A four-state model of the number of promoted electrons in 1,3,5-triazine, bounded by hand

1,3,5-Triazine, C₃H₃N₃, is the planar ring N–CH–N–CH–N–CH, numbered 1 to 6 in that order. The ring atoms lie on a circle in the yz plane, with z pointing from its centre to N1 and numbers increasing from +z towards +y, and outside bonds are radial. Its bonds, and their symmetric copies, are N1–C2 = 1.33 and C–H = 1.09 Å. Take the Coulomb Hamiltonian Ĥ of 6 π electrons (36 more are frozen) in 6 orbitals: π₁² π₂² π₃² of Hartree–Fock (RHF) in cc-pVDZ, and the 3 virtual π combinations closest to the STO-3G space. A is the number of promoted electrons, the total occupation of the orbitals that RHF leaves empty.

Keep only the RHF determinant Φ and the normalized parts π₂ π₃ → π₄ π₅ of ĤΦ, π₃² → π₅² of ĤΦ and π₂² → π₄² of ĤΦ. In that order, rounding defines a finite model. With rows separated by semicolons, the energy above Φ's, in 0.01 Eh, is
H = [0, 10, 9, 9; 10, 80, 0, 0; 9, 0, 72, 0; 9, 0, 0, 72],
and A = 0.1B, with
B = [0, 0, 0, 0; 0, 20, 0, 0; 0, 0, 20, 0; 0, 0, 0, 20].
Enclose ⟨B⟩ in the lowest eigenvector ψ of H, whose eigenvalue is E₀. Bounds are rounded outwards.

The bounds on s² and 2sΔ, and the second proof's energy U, are rounded up before they are used. Widths and the percentage come from the printed numbers.

Without its first row and column, H has Gershgorin discs that start at 80, 72 and 72. By interlacing, its second eigenvalue is at least β = 72. The discs of B give 0 ≤ B ≤ 20. A trial vector with mean energy U and variance σ² is within an angle of ψ whose sine s obeys s² ≤ σ²/(σ² + (β − U)²). If B has mean b and variance Δ² in it, splitting ψ along and across it gives b − 2sΔ − s²(b − 0) ≤ ⟨B⟩ ≤ b + 2sΔ + s²(20 − b).

Φ itself has U = b = 0, σ² = 10² + 9² + 9² = 262 and Δ² = 0. So s² ≤ 262/(262 + 72²) ≈ 0.0482, 2sΔ ≤ 0, and ⟨B⟩ lies in [0.00, 0.97].

First-order perturbation theory gives (1, −10/80, −9/72, −9/72), and 20 times that rounds to v = (20, −2, −2, −2). Then v·v = 412, Hv = (−56, 40, 36, 36) and Bv = (0, −40, −40, −40), so U = −1344/412 ≈ −3.26214, σ² = 7328/412 − U² ≈ 7.1449, b = 240/412 ≈ 0.583 and Δ² = 4800/412 − b² ≈ 11.31. So s² ≤ 7.1449/(7.1449 + 75.262²) ≈ 0.00126, 2sΔ ≤ 0.239, and ⟨B⟩ lies in [0.34, 0.85].

Correcting each entry but the first by its residual over H_ii − U gives (20, −2 − 33.5/83.3, −2 − 29.5/75.3, −2 − 29.5/75.3), and 5 times that rounds to v = (100, −12, −12, −12). Then v·v = 10432, Hv = (−336, 40, 36, 36) and Bv = (0, −240, −240, −240), so U = −34944/10432 ≈ −3.34969325, σ² = 117088/10432 − U² ≈ 0.0034815, b = 8640/10432 ≈ 0.828 and Δ² = 172800/10432 − b² ≈ 15.88. So s² ≤ 0.0034815/(0.0034815 + 75.35²) ≈ 6.14×10⁻⁷, 2sΔ ≤ 0.00625, and ⟨B⟩ lies in [0.821, 0.835].

A second proof needs no gap. If H + λB − L is positive, its mean in ψ gives λ⟨B⟩ ≥ L − E₀ ≥ L − U, with U = −3.34969 from the last v. Each L is just under the lowest eigenvalue of H + λB, found numerically, at the best of 12 round λ of each sign. For λ = 0.02 and L = −3.33336 that matrix is [3.33336, 10, 9, 9; 10, 83.73336, 0, 0; 9, 0, 75.73336, 0; 9, 0, 0, 75.73336]. Eliminating from the last row up, exactly but shown rounded, leaves [2.263818, 10, 9; 10, 83.73336, 0; 9, 0, 75.73336], then [1.194276, 10; 10, 83.73336], and finally 1.194276 − 10²/83.73336 ≈ 9×10⁻⁶. All pivots are positive, so ⟨B⟩ ≥ (−3.33336 + 3.34969)/0.02 = 0.8165.

For λ = −0.02 and L = −3.36629 that matrix is [3.36629, 10, 9, 9; 10, 82.96629, 0, 0; 9, 0, 74.96629, 0; 9, 0, 0, 74.96629]. Eliminating from the last row up, exactly but shown rounded, leaves [2.285804, 10, 9; 10, 82.96629, 0; 9, 0, 74.96629], then [1.205319, 10; 10, 82.96629], and finally 1.205319 − 10²/82.96629 ≈ 1×10⁻⁵. All pivots are positive, so ⟨B⟩ ≤ (−3.36629 + 3.34969)/(−0.02) = 0.83.

The two intervals are about equally wide. Together they put ⟨B⟩ in [0.821, 0.83], and this model's ⟨A⟩ in [0.0821, 0.083]. Diagonalization (uncertified) gives E₀ = −3.34974, a second eigenvalue of 72.0 against β = 72, and ⟨B⟩ = 0.823, of whose size the width is 1.1%. With all ¹A₁ states of these orbitals, ⟨A⟩ would be 0.21; the bounds cover neither the truncation nor the rounding.